10 repelling beads joined by 15 springs

Classical beads a to j move in three dimensions. Each of the springs ab, af, bc, be, cd, cg, ci, de, ef, fg, fi, gh, gj, hi, ij has the energy r²/2, and each of the 45 pairs of beads adds 1/r, r being their distance. Springs can cross. Enclose the lowest energy E₀.

Bounds are rounded outwards (lower ones down, upper ones up), the best c down, and energies in other dimensions up. Unless stated otherwise, gaps come from the printed bounds.

For any w > 0, 1/r ≥ m(w) − wr²/2 with m = (3/2)w^(1/3), and equality at w = 1/r³. Giving each pair a weight w leaves Σ m(w) plus a quadratic form in the positions, with the matrix Ω = L − L(w), where L is the springs' graph Laplacian and L(w) that of the weights. So Ω ⪰ 0 proves E₀ ≥ Σ m(w).

Equal weights. The degrees are 2, 3, 4, 2, 3, 4, 4, 2, 4, 2, and det(λ − L) = λ(λ − 2)(λ − 3)²(λ − 4)(λ² − 7λ + 8)(λ³ − 11λ² + 32λ − 20). Its lowest nonzero root, 0.85866, must cover the eigenvalue 10w of L(w), so w = 0.08586 (rounded down) and E₀ ≥ 29.77.

Paths. There are 15, 21, 9 pairs at graph distances D = 1, 2, 3. Try w = c/D³. By Cauchy–Schwarz a pair's r² is at most D times the sum of r² along a shortest path, so it loads each spring there by c/D², shared equally among such paths. The loads, divided by c, are
bc ef: 1 + 4/4 + (7/3)/9 = 2.2593
cg ci fg fi: 1 + (15/4)/4 + 2/9 = 2.1597
af cd: 1 + 3/4 + (7/3)/9 = 2.0093
gh gj hi ij: 1 + (7/4)/4 + 2/9 = 1.6597
ab de: 1 + 2/4 + (2/3)/9 = 1.5741
be: 1 + 2/4 + (1/3)/9 = 1.537
Loads up to 1 keep Ω ⪰ 0, so c ≈ 0.4426. The unrounded c gives m ≈ 1.1431, 0.5716, 0.3810 and E₀ ≥ 32.57. Testing Ω directly allows c = 0.5455, for 34.93.

Free weights. E is convex in the Gram matrix of the beads, so its minimum in 9 dimensions is easy to find, and its unrounded distances give the best w, here rounded down.
pairs | D | r | w | m | r in 3D
ab de | 1 | 1.182 | 0.604 | 1.2680 | 1.18
af cd | 1 | 1.330 | 0.425 | 1.1278 | 1.33
bc ef | 1 | 1.472 | 0.313 | 1.0184 | 1.47
be | 1 | 1.094 | 0.764 | 1.3713 | 1.09
cg ci fg fi | 1 | 1.374 | 0.385 | 1.0912 | 1.37–1.39
gh gj hi ij | 1 | 1.221 | 0.549 | 1.2282 | 1.21–1.23
ac df | 2 | 2.189 | 0.0953 | 0.6852 | 2.18
ae bd | 2 | 1.734 | 0.191 | 0.8638 | 1.73
ag ai dg di | 2 | 2.516 | 0.0628 | 0.5962 | 2.38–2.68
bf ce | 2 | 1.501 | 0.295 | 0.9985 | 1.50
bg bi eg ei | 2 | 2.396 | 0.0727 | 0.6260 | 2.30–2.53
cf | 2 | 1.372 | 0.387 | 1.0931 | 1.35
ch cj fh fj | 2 | 2.145 | 0.101 | 0.6986 | 1.93–2.39
gi | 2 | 1.025 | 0.929 | 1.4636 | 1.01
hj | 2 | 1.509 | 0.29 | 0.9929 | 1.45
ad | 3 | 2.723 | 0.0495 | 0.5508 | 2.71
ah aj dh dj | 3 | 3.260 | 0.0288 | 0.4598 | 3.04–3.54
bh bj eh ej | 3 | 3.225 | 0.0298 | 0.4650 | 3.27
Ω has the diagonal 0.452, 0.628, 1.513, 0.452, 0.628, 1.513, 0.932, 0.293, 0.932, 0.293, and exact elimination finds only the positive pivots 0.452, 0.281, 0.197, 0.217, 0.01, 0.01, 0.007, 0.003, 0.003. So E₀ ≥ 38.055. Weights of 14 digits (<0.01 s) give 38.072, and with the best of 150 descents in 3D,
38.072 ≤ E₀ ≤ 38.132.

Relative to the upper bound, the gap is 22% with equal weights, 15% with paths, 8.4% with the best c and 0.16% with free weights. The relaxed optimum spans 5 dimensions (numerically), with Σx² = 14.0, 4.51, 1.14, 0.740, 0.525 along its principal axes. The trial has Σx² = 14.5, 5.37, 1.37. Of the gap, from unrounded values, 0.7% is the quadratic form Ω, and the tangents lose 99.3%, led by the rows of ch (52.4%), ah (18.1%) and ag (13.7%). The best energies found in 1D (47.982) and in 2D (38.707) obey the same bound.